A pseudospin-7/2 Bose gas with collision energies 0, 1, 4, 2: bounds for all particle numbers

N bosons share the 8 states of a pseudospin f = 7/2, such as the lowest Landau level of a sphere with 7 vortices. With n_F the number of pairs of total spin F = 1, 3, 5, 7,
H = n₃ + 4 n₅ + 2 n₇.
Bound the ground-state energy E_N for every N, and the energy per pair e = lim 2E_N/N².

Bounds are rounded outwards (lower ones down, upper ones up). Pair fractions are rounded to sum to 1.

The energy per pair is linear in the fractions x_F of pairs with each F, and any condensate bounds it from above. In one Zeeman state the x_F are squared Clebsch–Gordan coefficients, and the energies are about 2 for |7/2⟩, 2.923 for |5/2⟩, 2.210 for |3/2⟩ and 1.877 for |1/2⟩. The lowest has x = (4/21, 2/11, 20/91, 175/429). Among all superpositions of two Zeeman states, the following have the two lowest interior minima. The state √p |7/2⟩ + √(1 − p) |−7/2⟩ has 2 p² + 2 (1 − p)² + (947/858) p(1 − p), which is 4379/3432 ≤ 1.276 at p = 1/2. The state √p |3/2⟩ + √(1 − p) |−1/2⟩ has (316/143) p² + (5636/3003) (1 − p)² + (2278/1001) p(1 − p), which is at most 1.576 at p = 0.408. A search over all 8 amplitudes finds nothing below the best of these, so e ≤ 1.276, with x ≈ (0.292, 0.186, 0.022, 0.500).

For k = 1, …, 7, the rank-k multipole's square, N + 2 Σ R_k(F) n_F with the 6j symbol R_k(F) = 8{7/2 7/2 F; 7/2 7/2 k}, isn't negative. So G_k = Σ R_k(F) x_F ≥ −1/(N − 1), which tends to 0. Minimizing over the x_F under such conditions bounds e from below. Start from e ≥ 0 at x₁ = 1, and each time impose the violated one that gains most. Bounds come from the unrounded minima.
1. G₁ = (−59 x₁ − 39 x₃ − 3 x₅ + 49 x₇)/63 is −59/63 there. Imposing G₁ ≥ 0 gives e ≥ 1.092, at x₁ = 49/108 and x₇ = 59/108. In its place, G₃ (which was −0.62) would give 0.605, G₅ (which was −0.048) would give 0.464 and G₆ (which was −0.33) would give 0.392.
2. G₆ = (−143 x₁ + 221 x₃ + 53 x₅ + x₇)/429 is −0.150 there. Imposing G₆ ≥ 0 gives e ≥ 1.212, at x₁ ≈ 0.298, x₃ ≈ 0.191 and x₇ ≈ 0.511. In its place, G₃ (which was −0.16) would give 1.212 and G₅ (which was −0.013) would give 1.192.
3. G₅ = (−143 x₁ − 39 x₃ + 1089 x₅ + 49 x₇)/3003 is −0.0083 there. Imposing G₅ ≥ 0 gives e ≥ 1.274, at x₁ ≈ 0.29405, x₃ ≈ 0.18257, x₅ ≈ 0.02262 and x₇ ≈ 0.50076.
4. G₃ = (−143 x₁ + 93 x₃ − 3 x₅ + 49 x₇)/231 is −0.00260 there. Imposing G₃ ≥ 0 gives e ≥ 1.275, at x₁ ≈ 0.292, x₃ ≈ 0.186, x₅ ≈ 0.022 and x₇ ≈ 0.500.
All 7 now hold. As Σ x_F = 1,
x₃ + 4 x₅ + 2 x₇ = 4379/3432 + (1257/2002) G₁ + (1279/168) G₅ + (41/78) G₃,
so for every N, (4379/3432) N(N − 1) − (10029/1144) N ≤ 2E_N ≤ (4379/3432) N(N − 1).

The two sides meet: e = 4379/3432, against a mean of 9/4 over all pair states. So the condensate √(1/2) |7/2⟩ + √(1/2) |−7/2⟩ is a global minimum, and any other also has G₁ = G₃ = G₅ = 0. Unrounded, the best condensate has G₁ = 0, G₂ ≈ 0.47, G₃ = 0, G₄ ≈ 0.071, G₅ = 0, G₆ ≈ 0.0023, G₇ ≈ 0.27.

At finite N, the bounds on E_N are:
N | ≥ (same certificate) | ≥ (linear program at this N) | ≤ (diagonalization) | ≤ (condensate)
6 | −7.2 | 13.5 | 14.8 | 19.2
8 | 0.6 | 27.7 | 29.5 | 35.8
9 | 6.4 | 36.7 | 39.7 | 46.0
12 | 31.6 | 70.7 | 74.8 | 84.3
16 | 82.9 | 133.1 | 140.5 | 153.2